A sum of squares for eight Pauli strings on five qubits

Each site has a spin ½ with Pauli matrices X, Y, Z, and a string is a product of these. Enclose the lowest eigenvalue E₀ of
  (a) H = 4Y₁ + X₁X₃ + 4Z₁Z₄ + X₁X₅ − 4Z₁Z₅ + 3X₂Z₄ + 3Z₃X₄ + Y₃Z₅
  (b) H = 4Y₁ + 3X₁X₃ − Z₁Z₄ − X₁X₅ − Z₁Z₅ + 3X₂Z₄ − Z₃X₄ − 3Y₃Z₅

Bounds are rounded outwards (lower ones down, upper ones up). Unless stated otherwise, percentages come from the rounded numbers as printed.

(a) Giving each term its own lowest eigenvalue, E₀ ≥ −21. The aim is to write the energy as a constant plus squares A†A, whose means cannot be negative. In A†A, two strings with real coefficients leave a cross term only if they commute, and a relative factor i reverses that. Take
  A₁ = 2Y₁ + X₁X₅ − 2Z₁Z₅ − 8Z₃X₄ + 7iX₂Z₃Y₄
    A₁†A₁ = 122 − 32Y₁Z₃X₄ + 4Y₁Y₅ − 16X₁Z₃X₄X₅ + 32Z₁Z₃X₄Z₅ + 112X₂Z₄
  A₂ = 4 + 10Z₁Z₄ − 4iX₁Z₄ + iY₁X₃Z₄ + 2iZ₁Z₃Y₄ − 4Z₄Z₅
    A₂†A₂ = 153 + 80Z₁Z₄ − 32Z₄Z₅ + 80Y₁ + 20X₁X₃ + 40Z₃X₄ − 80Z₁Z₅ + 16Y₁Z₃X₄ − 16Z₁Z₃X₄Z₅
  A₃ = 5 + 2X₁X₅ + 2Z₃X₄ + 2Y₃Z₅ + 3Z₄Z₅
    A₃² = 46 + 20X₁X₅ + 20Z₃X₄ + 20Y₃Z₅ + 30Z₄Z₅ + 8X₁Z₃X₄X₅ + 12Y₃Z₄
Let W = A₁†A₁ + 2A₂†A₂ + 2A₃², and compare it with the energy term by term:
operator | coefficient in W | in 40H
Y₁ | 2·80 = 160 | 160
X₁X₃ | 2·20 = 40 | 40
Z₁Z₄ | 2·80 = 160 | 160
X₁X₅ | 2·20 = 40 | 40
Z₁Z₅ | 2·(−80) = −160 | −160
X₂Z₄ | 112 | 120
Z₃X₄ | 2·40 + 2·20 = 120 | 120
Y₃Z₅ | 2·20 = 40 | 40
Y₁Z₃X₄ | −32 + 2·16 = 0 | 0
Y₁Y₅ | 4 | 0
X₁Z₃X₄X₅ | −16 + 2·8 = 0 | 0
Z₁Z₃X₄Z₅ | 32 + 2·(−16) = 0 | 0
Z₄Z₅ | 2·(−32) + 2·30 = −4 | 0
Y₃Z₄ | 2·12 = 24 | 0
1 | 122 + 2·153 + 2·46 = 520 | 0
So 40H = W − 520 + 8X₂Z₄ − 4Y₁Y₅ + 4Z₄Z₅ − 24Y₃Z₄. As ⟨W⟩ ≥ 0 and no string's mean exceeds 1 in size, E₀ ≥ (−520 − 8 − 4 − 4 − 24)/40 = −14.

For an upper bound, take these blocks side by side (unnormalized, with Z = 1 on ↑):
  7|↑↑⟩ − 2i|↓↑⟩ − |↓↓⟩ on sites 1 and 5, with ⟨X₁⟩ = 0, ⟨Y₁⟩ = −14/27, ⟨Z₁⟩ = 22/27, ⟨Z₅⟩ = 26/27, ⟨X₁X₅⟩ = −7/27, ⟨Z₁Z₅⟩ = 23/27
  |↑⟩ + |↓⟩ on site 2, with ⟨X₂⟩ = 1
  |↑↑⟩ − 5|↑↓⟩ + i|↓↑⟩ + 5i|↓↓⟩ on sites 3 and 4, with ⟨X₃⟩ = 0, ⟨Y₃⟩ = ⟨Z₄⟩ = −12/13, ⟨Z₃X₄⟩ = −5/13
A term's mean is the product of its parts' means in the blocks. This gives ⟨H⟩ = 4·(−14/27) + 4·(22/27)·(−12/13) − 7/27 − 4·(23/27) + 3·(−12/13) + 3·(−5/13) + (−12/13)·(26/27) = −4760/351 ≤ −13.5612.

Hence −14 ≤ E₀ ≤ −13.5612, a gap of 3.2% of the trial energy's depth below the spectrum's mean (at 0). Numerically (uncertified) E₀ ≈ −13.6998, so the lower bound has 68% of the slack. Of the unrounded lower bound's slack in the ground state, in shares rounded to add up, the squares in turn hold 3%, 24%, 37%, and the leftover terms 36%.

(b) Term by term, E₀ ≥ −17. Take
  A₁ = 4 + 2X₁X₃ − Z₃X₄ − 3Y₃Z₅
    A₁² = 30 + 16X₁X₃ − 8Z₃X₄ − 24Y₃Z₅
  A₂ = 1 + 5X₁X₃ + 4iZ₁X₃ + iY₁X₃Z₄ + iY₁X₃Z₅ − X₃X₅
    A₂†A₂ = 45 + 10X₁X₃ − 2X₃X₅ + 40Y₁ − 10Z₁Z₄ − 10Z₁Z₅ − 10X₁X₅ + 2Z₄Z₅ − 2Y₁Y₅
  A₃ = 3 + 2X₃X₅ − 2Z₄Z₅
    A₃² = 17 + 12X₃X₅ − 12Z₄Z₅
Let W = 15A₁² + 12A₂†A₂ + 2A₃²:
operator | in W | in 120H
Y₁ | 12·40 = 480 | 480
X₁X₃ | 15·16 + 12·10 = 360 | 360
Z₁Z₄ | 12·(−10) = −120 | −120
X₁X₅ | 12·(−10) = −120 | −120
Z₁Z₅ | 12·(−10) = −120 | −120
X₂Z₄ | 0 | 360
Z₃X₄ | 15·(−8) = −120 | −120
Y₃Z₅ | 15·(−24) = −360 | −360
X₃X₅ | 12·(−2) + 2·12 = 0 | 0
Z₄Z₅ | 12·2 + 2·(−12) = 0 | 0
Y₁Y₅ | 12·(−2) = −24 | 0
1 | 15·30 + 12·45 + 2·17 = 1024 | 0
So 120H = W − 1024 + 360X₂Z₄ + 24Y₁Y₅. Thus E₀ ≥ (−1024 − 360 − 24)/120 = −176/15 ≥ −11.7334.

For an upper bound, take these blocks side by side:
  −2i|↑↑↑⟩ − 2|↑↑↓⟩ + 3|↑↓↑⟩ + i|↑↓↓⟩ − 2|↓↑↑⟩ + i|↓↑↓⟩ − i|↓↓↑⟩ + 2|↓↓↓⟩ on sites 1, 3 and 5, with ⟨Y₁⟩ = −11/14, ⟨Z₁⟩ = ⟨Z₁Z₅⟩ = 2/7, ⟨Z₃⟩ = −1/14, ⟨X₁X₃⟩ = −1/2, ⟨X₁X₅⟩ = 1/2, ⟨Y₃Z₅⟩ = 6/7
  |↑↑⟩ − |↓↑⟩ on sites 2 and 4, with ⟨X₄⟩ = 0, ⟨Z₄⟩ = 1, ⟨X₂Z₄⟩ = −1
This gives ⟨H⟩ = 4·(−11/14) + 3·(−1/2) − 2/7 − 1/2 − 2/7 + 3·(−1) − 3·(6/7) = −79/7 ≤ −11.2857.

Hence −11.7334 ≤ E₀ ≤ −11.2857, a gap of 4.0% of the trial energy's depth below the spectrum's mean (at 0). Numerically E₀ ≈ −11.3947, so the lower bound has 76% of the slack. The squares hold 22%, 9%, 5%, and the leftover terms 64%.